The magnetization curve of the spin-(1, ½, ½) Heisenberg three-leg ladder

Each cell n ∈ ℤ has spins aₙ, bₙ and cₙ of lengths 1, ½ and ½ (ħ = 1), and

H = H₀ − h Sᶻ_total, with H₀ = Σₙ [aₙ·aₙ₊₁ + bₙ·bₙ₊₁ + cₙ·cₙ₊₁ − 0.5 (aₙ·bₙ + bₙ·cₙ)].

Bound M, the ground state's Sᶻ per cell, for h ≥ 0.

Bounds on energies, M and h are rounded outwards (lower ones down, upper ones up). Widths come from the printed bounds.

Let e(h) be the ground-state energy per cell. At h = 2.4, the translates of

K = a₁·a₂ + b₁·b₂ + c₁·c₂ − 0.25 a₁·b₁ − 0.25 a₂·b₂ − 0.25 b₁·c₁ − 0.25 b₂·c₂ − 1.2 aᶻ₁ − 1.2 aᶻ₂ − 1.2 bᶻ₁ − 1.2 bᶻ₂ − 1.2 cᶻ₁ − 1.2 cᶻ₂

add up to H. The lowest sectors of K begin at −3.964 for total Sᶻ = 1 (30 states), −4.220 for 2 (17), −4.375 for 3 (6) and −3.675 for 4 (1). So e(2.4) ≥ −4.375.

Below, L ≤ e comes in the same way from clusters of up to ten spins, with optimized weights. These are separate certificates, which are not printed, and L(2.4) = −4.184 improves on the bound from K. A matrix-product state with ⟨H₀⟩ ≤ ε and magnetization m (both rounded safely) gives e ≤ U = ε − hm, rounded up. Reversing all spins shows that M ≥ 0 for h > 0. A ground state at h is a trial state at h′, so (h′ − h)M ≤ U(h) − L(h′), and the best h′ on each side gives the last column. A cluster certificate proves M = 2 for h > 3.800.

h | ε | m | U | L | proved M
0 | −2.4672 | 0 | −2.4672 | −2.643 | within ±0.41
0.3 | −2.4485 | 0.1208 | −2.4847 | −2.663 | 0 to 0.56
0.6 | −2.3836 | 0.264 | −2.542 | −2.72201 | 0 to 0.73
0.9 | −2.2621 | 0.4255 | −2.645 | −2.831 | 0.002 to 0.88
1.2 | −2.0712 | 0.6068 | −2.7993 | −2.983 | 0.15 to 1.07
1.5 | −1.7876 | 0.8163 | −3.012 | −3.193 | 0.32 to 1.28
1.8 | −1.368 | 1.0697 | −3.2934 | −3.436 | 0.51 to 1.49
2.1 | −0.8403 | 1.3413 | −3.657 | −3.78 | 0.77 to 1.64
2.4 | −0.5071 | 1.4904 | −4.084 | −4.184 | 1.08 to 1.72
2.7 | −0.2516 | 1.5908 | −4.5467 | −4.64 | 1.27 to 1.78
3 | −0.0053 | 1.6773 | −5.0372 | −5.14 | 1.42 to 1.82
3.3 | 0.2524 | 1.7591 | −5.5526 | −5.641 | 1.52 to 1.88
3.6 | 0.5802 | 1.8539 | −6.0938 | −6.142 | 1.61 to 1.94
3.9 | 1.125 | 2 | −6.675 | −6.675 | 2

The trial magnetization rises at every step of this grid until it saturates.

At h = 1.8, the rows 1.2 and 2.4 give (−2.983 + 3.2934)/0.6 ≤ M ≤ (−3.2934 + 4.184)/0.6. That interval depends on the cluster (a run of sites in the order a₁, b₁, c₁, a₂, …) as follows.

best of up to three clusters of each length, by the sum of both L | L(1.2) | L(2.4) | M(1.8) | width, as a part of saturation | time
a₁…c₂ | −3.575 | −4.375 | 0 to 1.81 | 91% | 0.06 s
a₁…a₃ | −3.236 | −4.187 | 0.09 to 1.49 | 70% | 0.3 s
c₁…a₄ | −3.115 | −4.187 | 0.29 to 1.49 | 60% | 0.6 s
a₁…c₃ | −3.023 | −4.185 | 0.45 to 1.49 | 52% | 0.8 s
first table (up to 10 spins) | −2.983 | −4.184 | 0.51 to 1.49 | 49% | 2 s

The rounded table can't prove an exactly flat plateau, but it limits how wide one can be. A state of magnetization M has ⟨H₀⟩ ≥ L + hM for every row of the first table. To be a ground state it must lie at or below every trial energy, which is possible only between the fields listed here for chosen values of M.

M | ⟨H₀⟩ ≥ | lowest h | highest h
0 | −2.643 | 0 | (−2.2621 + 2.643)/0.4255 ≤ 0.90
1 | −1.636 | (−1.636 + 2.0712)/(1 − 0.6068) ≥ 1.10 | (−0.5071 + 1.636)/(1.4904 − 1) ≤ 2.31